Building the Kantorovich potential of three electrons on 8 sites of a kagome lattice

A finite lattice model has three electrons, at most one per site. Along two unit vectors at 60°, the sites are A (1,0), B (2,0), C (0,1), D (2,1), E (0,2), F (1,2), G (2,2), H (0,3):

   A B
  C   D
   E F G
    H

The gate-screened pair energy 120(1/r − 1/√(r² + 36)) is rounded to w = 100, 50, 41, 27 at squared distances r² = 1, 3, 4, 7. The mean occupations are ρ = A 0.1, B 0.1, C 0.1, D 0.3, E 0.3, F 0.9, G 0.3, H 0.9. A plan is a mixture of configurations (lists of occupied sites) with these means, and V is the least mean repulsion of any plan. No quantum state with these occupations has less.

The pair energies are
    B   C   D   E   F   G   H
A 100 100  50  50  41  27  27
B      50 100  41  50  41  27
C          41 100  50  27  41
D              50 100 100  41
E                 100  41 100
F                     100 100
G                          50

Given any potential u on the sites, call a configuration's repulsion minus its sum of u its net energy. If c is the lowest of the 56 net energies, averaging gives V ≥ c + Σ u_i ρ_i. Start from the Hartree potential Σ_{j≠i} w_ij ρ_j, rounded: u = A 119, B 139, C 147, D 191, E 226, F 194, G 187, H 157. The lowest is BEG, with c = 123 − 139 − 226 − 187 = −429, so V ≥ −429 + 537.6 = 108.6.

If every lowest configuration has at most k electrons in a set S, but ρ(S) > k, raising u on S by δ gains δ(ρ(S) − k), until a fuller configuration ties. Each step scans many sets for an S with a large gain. It lists the configurations that are lowest, then one that ties with them soonest and its present net energy.
1. S = FH has ρ = 1.8 but gets none from BEG. DEH has 1 there, at 191 − 191 − 226 − 157 = −383, so δ = 46. Now u = (119, 139, 147, 191, 226, 240, 187, 203), c = −429, V ≥ 191.4.
2. S = FH has ρ = 1.8 but gets at most 1 from BEG, DEH. BFH has 2 there, at 177 − 139 − 240 − 203 = −405, so δ = 24. Now u = (119, 139, 147, 191, 226, 264, 187, 227), c = −453, V ≥ 210.6.
3. S = ADFG has ρ = 1.6 but gets 1 from BFH, DEH. AFH has 2 there, at 168 − 119 − 264 − 227 = −442, so δ = 11. Now u = (130, 139, 147, 202, 226, 275, 198, 227), c = −464, V ≥ 217.2.
4. S = EFH has ρ = 2.1 but gets 2 from AFH, BFH, DEH. EFH has 3 there, at 300 − 226 − 275 − 227 = −428, so δ = 36. Now u = (130, 139, 147, 202, 262, 311, 198, 263), c = −536, V ≥ 220.8.
5. S = CFG has ρ = 1.3 but gets at most 1 from AFH, BFH, DEH, EFH. CFH has 2 there, at 191 − 147 − 311 − 263 = −530, so δ = 6. Now u = (130, 139, 153, 202, 262, 317, 204, 263), c = −542, V ≥ 222.6.
6. S = GH has ρ = 1.2 but gets 1 from AFH, BFH, CFH, EFG, EFH. EGH has 2 there, at 191 − 262 − 204 − 263 = −538, so δ = 4. Now u = (130, 139, 153, 202, 262, 317, 208, 267), c = −546, V ≥ 223.4.
7. S = FGH has ρ = 2.1 but gets 2 from AFH, BFH, CFH, EFG, EFH, EGH. FGH has 3 there, at 250 − 317 − 208 − 267 = −542, so δ = 4. Now u = (130, 139, 153, 202, 262, 321, 212, 271), c = −554, V ≥ 223.8.
8. S = D has ρ = 0.3 but gets none from AFH, BFH, CFH, EFG, EFH, EGH, FGH. DFH has 1 there, at 241 − 202 − 321 − 271 = −553, so δ = 1. Now u = (130, 139, 153, 203, 262, 321, 212, 271), c = −554, V ≥ 224.1.

The lowest configurations can now be mixed into ρ, and such a plan attains the bound:
probability | configuration | repulsion | sum of u
0.3 | DFH | 100 + 41 + 100 = 241 | 795
0.1 | AFH | 41 + 27 + 100 = 168 | 722
0.1 | BFH | 50 + 27 + 100 = 177 | 731
0.1 | CFH | 50 + 41 + 100 = 191 | 745
0.1 | EFG | 100 + 41 + 100 = 241 | 795
0.1 | EFH | 100 + 100 + 100 = 300 | 854
0.1 | EGH | 41 + 100 + 50 = 191 | 745
0.1 | FGH | 100 + 100 + 50 = 250 | 804
Hence V = 0.3·241 + 0.1·168 + 0.1·177 + 0.1·191 + 0.1·241 + 0.1·300 + 0.1·191 + 0.1·250 = 224.1, which is 44.71 below the mean field, Σ_{i<j} w_ij ρ_i ρ_j = 268.81. Relative to that 44.71, the gap was 258% initially, 30% after step 2, 7.4% after step 4, 1.6% after step 6 and 0.67% after step 7.

Other starting points would have given:
trial potential | u, rounded | lowest | V ≥ | gap
zero | 0, 0, 0, 0, 0, 0, 0, 0 | AGH | 104 | 269%
the Fermi–Amaldi potential, 2/3 of Σ_{j≠i} w_ij ρ_j | 80, 93, 98, 127, 151, 129, 125, 105 | BEG | 112.6 | 249%
the potential of ρ less the one unit of charge nearest the site (its own first) | 65, 74, 82, 121, 156, 184, 117, 147 | DEH | 205.2 | 42%